Lowest subband of a rectangular wire with 150 meV barriers

In this cross-section the outer rectangles reach to infinity. The inner column is 5 nm wide, and the inner row is 8 nm high.

 1   2   3
 4  [5]  6
 7   8   9

Brackets mark the well material, with V = 0 and effective mass m = 0.067. Elsewhere V = 150 meV and m = 0.084. Bound the lowest level E of −∇·c∇ + V in the plane, where c = (38.1/m) meV·nm². Then bound the probabilities of some well-occupied rectangles.

Bounds, including those on probabilities, are rounded outwards (lower ones down, upper ones up). Gaps and the probabilities' ranges come from the printed bounds.

In meV and nm, c = 568.7 in the well and 453.6 outside. Motion along any one column or row costs at least that line's one-dimensional lowest level ε.

line | well widths | ε ≥
column 1, 4, 7 | no well | 150
column 2, 5, 8 | 8 nm | 36.1
column 3, 6, 9 | no well | 150
row 1, 2, 3 | no well | 150
row 4, 5, 6 | 5 nm | 61.3
row 7, 8, 9 | no well | 150

With ε as the potential along the other axis, and the smaller c throughout, the adiabatic bound is E ≥ 87.0 by columns and 88.6 by rows. Hard walls around a 5×8 nm rectangle give E ≤ 568.7×89π²/1600 ≤ 312.3, too high to show binding.

Hersch's method gives each shared border its own number p, and adds p∫ψ² over that border to the energy on one side and −p∫ψ² on the other, which changes nothing in total. Each rectangle then separates into intervals with these Robin coefficients at their ends (c∂ψ/∂n + pψ = 0), and E is at least the lowest rectangle's level. The table gives each interval's two coefficients and its ground state, with rounded constants and coordinates measured within the rectangle, and adds up the exact levels, each rounded down.

rectangle | x ends: ground state | y ends: ground state | level ≥
1 | (open, −106.4): exp(0.235x) | (−121.2, open): exp(−0.267y) | 150 − 25.0 − 32.4 = 92.6
2 | (106.4, 106.4): cos(0.279x − 0.70) | (−205.1, open): exp(−0.452y) | 150 + 35.4 − 92.8 = 92.6
3 | (−106.4, open): exp(−0.235x) | (−121.2, open): exp(−0.267y) | 150 − 25.0 − 32.4 = 92.6
4 | (open, −189.7): exp(0.418x) | (121.2, 121.2): cos(0.220y − 0.88) | 150 − 79.4 + 22.0 = 92.6
5 | (189.7, 189.7): cos(0.322x − 0.80) | (205.1, 205.1): cos(0.244y − 0.98) | 58.7 + 33.8 = 92.5
6 | (−189.7, open): exp(−0.418x) | (121.2, 121.2): cos(0.220y − 0.88) | 150 − 79.4 + 22.0 = 92.6
7 | (open, −106.4): exp(0.235x) | (open, −121.2): exp(0.267y) | 150 − 25.0 − 32.4 = 92.6
8 | (106.4, 106.4): cos(0.279x − 0.70) | (open, −205.1): exp(0.452y) | 150 + 35.4 − 92.8 = 92.6
9 | (−106.4, open): exp(−0.235x) | (open, −121.2): exp(0.267y) | 150 − 25.0 − 32.4 = 92.6

Hence E ≥ 92.5, set by rectangle 5. Subdividing tightens this. Each row below uses the optimal p on its grid for the lower bound, and Rayleigh–Ritz with piecewise biquadratic functions for the upper one. Those end in exponential tails.

parts per inner side | per open side | numbers p | lower | upper | gap/upper | time
1 | 1 | 12 | 92.65 | 93.92 | 1.4% | 6 ms
2 | 2 | 60 | 92.87 | 93.13 | 0.28% | 10 ms
4 | 4 | 264 | 92.938 | 92.990 | 0.056% | 40 ms
8 | 8 | 1104 | 92.962 | 92.976 | 0.015% | 0.1 s
16 | 17 | 4900 | 92.9699 | 92.9729 | 0.0032% | 0.7 s

Against 92.9729, the adiabatic 88.6 is 4.7% too low, Hersch's 92.5 is 0.51% too low, and the hard-wall value is 3.36 times as high.

Add a potential ±v where the ground state has probability P. As a trial state it gives E(±v) ≤ E ± vP, so with E ≤ 92.9729, Hersch's lower bounds on E(+v) and E(−v) confine P.

place | v | E(+v) ≥ | E(−v) ≥ | proved range of P | best trial state
5 | 2 | 94.3227 | 91.5947 | 67.4% to 69.0% | 68.2%
4 | 5 | 93.4438 | 92.4594 | 9.4% to 10.3% | 9.8%
2 | 5 | 93.1651 | 92.7506 | 3.8% to 4.5% | 4.1%
the barrier | 2 | 93.5947 | 92.3227 | 31.0% to 32.6% | 31.8%